Order of two Bloch levels at Γ in a tetragonal lattice with space group P4₂nm

A particle in the infinite continuum has H = −∇² + V, with

V = 1.5 C₁ + 2.5 C₂ − 1.5 C₃
C₁ = cos x cos z + cos y cos z
C₂ = sin x sin y cos z
C₃ = sin x sin y sin z

The coordinates are the phases bᵢ·r of the cell's reciprocal basis, so ∇² = ∂x² + ∂y² + 1.5∂z², with energies in units of ħ²b₁²/2m. Reciprocal vectors G = (h, j, l) have integer entries, and |G|² = h² + j² + 1.5l².

At Bloch vector k = (0, 0, 0), sector A is even under (x, y, z) → (x + π, −y + π, z + π), and odd under (−x + π, y + π, z + π). Sector B is odd under (−x + π, y + π, z + π) and (−y, −x, z). Bound their lowest levels, E_A and E_B, and Δ = E_B − E_A.

Bounds are rounded outwards (lower ones down, upper ones up), and each term in a sum's upper bound is rounded up. Percentages and bounds on Δ come from the printed numbers.

Term by term V ≥ −(1.5×2 + 2.5×1 + 1.5×1) = −7, and subdividing the cell proves V ≥ v = −3.56.

Sector A has symmetrized waves of kinetic energy 1, 2, 2.5, …, of which seven are needed.

function | kinetic energy t | mean square
f₁ = sin y | 1 | 1/2
f₂ = sin x sin z | 2.5 | 1/4
f₃ = sin x cos z | 2.5 | 1/4
f₄ = cos x sin y cos z | 3.5 | 1/8
f₅ = sin 2y cos z | 5.5 | 1/4
f₆ = sin x cos 2y sin z | 6.5 | 1/8
f₇ = sin x cos 2y cos z | 6.5 | 1/8

C₁f₁ = f₄ + (1/2) f₅
C₂f₁ = (1/2) f₃ − (1/2) f₇
C₃f₁ = (1/2) f₂ − (1/2) f₆
Vf₁ = −0.75 f₂ + 1.25 f₃ + 1.5 f₄ + 0.75 f₅ + 0.75 f₆ − 1.25 f₇

So f₁ has energy θ = 1, and squared couplings (after normalization) w₂ = 0.75²/2 = 0.28125, w₃ = 1.25²/2 = 0.78125, w₄ = 1.5²/4 = 0.5625, w₅ = 0.75²/2 = 0.28125, w₆ = 0.75²/4 = 0.140625 and w₇ = 1.25²/4 = 0.390625. W = V − v is nonnegative with mean 3.56 in f₁, so Cauchy–Schwarz gives W ≥ |Wf₁⟩⟨Wf₁|/⟨f₁, Wf₁⟩ (Aronszajn). This rank-one term lifts the lowest level of −∇² + v from −2.56 to at least E, for any E between that and the next level, −1.56, at which Σ w/(t + v − E) ≤ 3.56²/(E + 2.56) − 3.56. At E = −1.57 the left side is 1.0625/0.51 + 0.5625/1.51 + 0.28125/3.51 + 0.53125/4.51 ≤ 2.084 + 0.373 + 0.081 + 0.118 = 2.656 and the right is at least 9.241, so E_A ≥ −1.57. V averages 0 in f₃, so f₁ + u f₃ has energy (1 + 1.25 u + 1.25 u²)/(1 + 0.5 u²), and u = −0.65 gives E_A ≤ 0.60.

Sector B starts at t = 1, 5, 5.5, …, of which four are needed.

function | t | mean square
g₁ = cos x − cos y | 1 | 1
g₂ = cos 2x cos z − cos 2y cos z | 5.5 | 1/2
g₃ = sin 2x sin y cos z − sin x sin 2y cos z | 6.5 | 1/4
g₄ = sin 2x sin y sin z − sin x sin 2y sin z | 6.5 | 1/4

C₁g₁ = (1/2) g₂
C₂g₁ = (1/2) g₃
C₃g₁ = (1/2) g₄
Vg₁ = 0.75 g₂ + 1.25 g₃ − 0.75 g₄

Here θ = 1, and w₂ = 0.75²/2 = 0.28125, w₃ = 1.25²/4 = 0.390625 and w₄ = 0.75²/4 = 0.140625. Now W has mean 3.56, and E = 0.6 lies between −2.56 and 1.44. The sum is 0.28125/1.34 + 0.53125/2.34 ≤ 0.210 + 0.228 = 0.438, against 3.56²/3.16 − 3.56 ≥ 0.45, so E_B ≥ 0.6. V averages 0 in g₃, so g₁ + u g₃ has energy (1 + 0.625 u + 1.625 u²)/(1 + 0.25 u²), and u = −0.22 gives E_B ≤ 0.93.

So far 0 ≤ Δ ≤ 2.5, which leaves the order open. Now let P project on a sector's n functions of least kinetic energy, listed above or not. Ritz's upper bound ignores the rest. Schur's lower bound keeps the couplings to them, but lowers V to −3.56 among them. Aronszajn's lowers W = V + 3.56 ≥ 0 to WP(PWP)⁻¹PW, and also bounds the second level, which Temple's inequality needs.

sector | n | Ritz (upper) | Schur | Aronszajn | Temple | (upper − best lower)/splitting | time
A | 1 | 1.00 | −1.59 | −1.57 | no bound | 329% | 5 ms
A | 4 | 0.42 | −0.67 | −0.50 | no bound | 118% | 5 ms
A | 9 | 0.24 | −0.14 | −0.07 | −1.05 | 40% | 5 ms
A | 20 | 0.077 | 0.042 | 0.045 | −0.111 | 4.1% | 5 ms
A | 47 | 0.0544 | 0.0525 | 0.0525 | 0.0361 | 0.24% | 10 ms
A | 104 | 0.052860 | 0.052844 | 0.052844 | 0.052575 | 0.0020% | 27 ms
B | 1 | 1.00 | 0.57 | 0.60 | −0.85 | 51% | 4 ms
B | 4 | 0.94 | 0.68 | 0.70 | 0.65 | 31% | 4 ms
B | 9 | 0.8384 | 0.8312 | 0.8317 | 0.8232 | 0.86% | 4 ms
B | 21 | 0.83377 | 0.83351 | 0.83352 | 0.83271 | 0.032% | 5 ms
B | 50 | 0.8335630 | 0.8335604 | 0.8335604 | 0.8335433 | 0.00033% | 9 ms

Hence 0.7807004 ≤ Δ ≤ 0.7807190, and A is lower. Among all the levels at this k (uncertified), E_A is shared by bands 3 and 4 and E_B is band 6.

First-order perturbation theory gives Δ = 0, missing the splitting. Second order gives 1 − 1.0625/1.5 − 0.5625/2.5 − 0.28125/4.5 − 0.53125/5.5 ≈ −0.0924 for A, which is provably too low, by about 19% of |Δ|. For B it gives 1 − 0.28125/4.5 − 0.53125/5.5 ≈ 0.8409, which is provably too high, by about 0.94% of |Δ|.

Against E_B ≈ 0.83356, at n = 9 the Ritz value, 0.83837, is 0.00481 too high and the Schur bound, 0.83124, is 0.00232 too low. The omitted part of the state has mean kinetic energy 12 and mean potential −0.5 (uncertified), where the bound assumes −3.56. Giving every omitted function the least of their kinetic energies, 10, makes the Schur bound 0.82874, which multiplies its error by 2.1. Using the floor −7 instead makes the Schur bound 0.82219, which multiplies its error by 4.9.